Partition function of an Ising antiferromagnet on a 3×4 cylinder

Spins σ = ±1 on sites a to l have H = −ΣJσσ′ over 21 bonds.
J = −1: ab, ae, ai, bc, bf, bj, cd, cg, ck, dh, dl, ef, ei, fg, fj, gh, gk, hl, ij, jk, kl
Bound ln Z at kT = 2.

Bounds are rounded outwards (lower ones down, upper ones up), and the gaps between them come from the printed numbers.

As a trial state, keep only the tree ab, bj, ck, dl, ef, ei, fg, gh, ij, jk, kl. Correlations multiply along it, with t = tanh(1/2) = 0.4621, so the other bonds' J⟨σσ⟩ are: ae via bji, −t⁴; ai via bj, t³; bc via jk, t³; bf via jie, −t⁴; cd via kl, t³; cg via kjief, −t⁶; dh via lkjiefg, −t⁸; fj via ei, t³; gk via feij, t⁵; hl via gfeijk, t⁷. Gibbs–Bogoliubov adds (4t³ − 2t⁴ + t⁵ − t⁶ + t⁷ − t⁸)/T to 12 ln 2 + 11 ln cosh(1/2), so ln Z ≥ 9.797. Retuning the tree's correlations gives 9.871, with ck moving most, to −0.70.

If a random tree contains each bond with probability ρ, then H is the mean of tree models with couplings J/ρ, and convexity bounds ln Z from above. With the two trees
ab, ai, bf, cg, ck, dh, ef, fg, gh, hl, jk
ae, bc, bj, cd, dh, dl, ei, fj, gk, ij, kl
equally likely, ln Z ≤ 12 ln 2 + 10 ln cosh(1) + ln cosh(1/2) ≤ 12.776. Over all 39,675 spanning trees, ρ is the effective resistance: 152/345 on bf, bj, cg, ck, fj, gk; 182/345 on ae, ai, dh, dl, ei, hl; 13/23 on bc, fg, jk; 67/115 on ab, cd, ef, gh, ij, kl. That gives 12.741.

Any n sites can hold Σρ ≤ n − 1, and within that limit the best ρ evens out |J|/ρ. The densest part is the whole graph, with Σ|J| = 21 for eleven tree bonds. So ln Z ≤ 12 ln 2 + 11 ln cosh(21/22) ≤ 12.714, whatever the signs.

Splitting Z by the relative signs of some spins merges them into one, which feels the sum of their fields. Each line bounds one branch's ln Z with its own best ρ, after any constant ΣJσσ′/T among the merged spins.
b = f: field −a − c − e − g − 2j; −1/2 + 11 ln 2 + 10 ln cosh(1) ≤ 11.4625
b = −f: field −a − c + e + g; 1/2 + 11 ln 2 + 6 ln cosh(11/12) + 4 ln cosh(7/8) ≤ 11.7240
b = f = k: field −a − 2c − e − 2g − 3j − l; −1/2 + 10 ln 2 + ln cosh(3/2) + 2 ln cosh(5/4) + 6 ln cosh(1) ≤ 11.162
b = f = −k: field −a − e − j + l; −1/2 + 10 ln 2 + 4 ln cosh(7/8) + 4 ln cosh(3/4) + ln cosh(1/2) ≤ 8.953
b = −f = k: field −a − 2c + e − j − l; 1/2 + 10 ln 2 + ln cosh(1) + 8 ln cosh(7/8) ≤ 10.602
b = −f = −k: field −a + e + 2g + j + l; 1/2 + 10 ln 2 + ln cosh(1) + 8 ln cosh(7/8) ≤ 10.602
b = f = k = i: field −2a − 2c − 2e − 2g − 4j − l; −1/2 + 9 ln 2 + ln cosh(2) + 4 ln cosh(5/4) + 3 ln cosh(1) ≤ 10.9077
b = f = k = −i: field −2c − 2g − 2j − l; −1/2 + 9 ln 2 + 2 ln cosh(5/4) + 4 ln cosh(1) + ln cosh(1/2) ≤ 8.8651
b = f = −k = i: field −2a − 2e − 2j + l; −1/2 + 9 ln 2 + 2 ln cosh(5/4) + ln cosh(1) + 4 ln cosh(3/4) + ln cosh(1/2) ≤ 8.5968
b = f = −k = −i: field l; −1/2 + 9 ln 2 + 4 ln cosh(3/4) + 2 ln cosh(1/2) ≤ 7.0117
b = −f = k = i: field −2a − 2c − 2j − l; 1/2 + 9 ln 2 + 3 ln cosh(1) + 4 ln cosh(7/8) + ln cosh(1/2) ≤ 9.5281
b = −f = k = −i: field −2c + 2e − l; 1/2 + 9 ln 2 + 2 ln cosh(1) + 4 ln cosh(7/8) + ln cosh(1/2) ≤ 9.0944
b = −f = −k = i: field −2a + 2g + l; 1/2 + 9 ln 2 + 2 ln cosh(1) + 4 ln cosh(7/8) + ln cosh(1/2) ≤ 9.0944
b = −f = −k = −i: field 2e + 2g + 2j + l; 1/2 + 9 ln 2 + 3 ln cosh(1) + 4 ln cosh(7/8) + ln cosh(1/2) ≤ 9.5281
The table sums Z over these branches and those of further splits, giving each its own retuned tree for the lower bound. The spins are picked greedily for the upper bound, in an untimed search. Gaps are relative to ln Z − 12 ln 2, which by enumeration is 2.254.
spins merged | ln Z ≥ | ln Z ≤ | gap | time
bf | 10.109 | 12.295 | 97% | 0.1 s
bfk | 10.282 | 11.974 | 75% | 0.2 s
bfki | 10.383 | 11.640 | 56% | 0.3 s
bfkia | 10.399 | 11.369 | 43% | 0.5 s
bfkiac | 10.455 | 11.169 | 32% | 0.9 s
bfkiach | 10.560 | 10.776 | 9.6% | 0.5 s
bfkiachd | 10.571 | 10.572 | 0.044% | 0.2 s

Of four rings of 3 bonds, all are frustrated; of nine rings of 4 bonds, none is frustrated. Enumeration gives the levels −13 (×6), −11 (×36), −9 (×108), −7 (×222), … and ln Z = 10.572. Bethe's choice ρ = 1 gives 10.840, which the bounds already show to be too high. At other temperatures, without branching, ln Z is bounded as follows.
T | tree ≥ | exact | reweighted ≤
8 | 8.40 | 8.48 | 8.63
4 | 8.67 | 8.93 | 9.53
1 | 14.87 | 15.61 | 21.94
1/2 | 27.44 | 27.90 | 42.70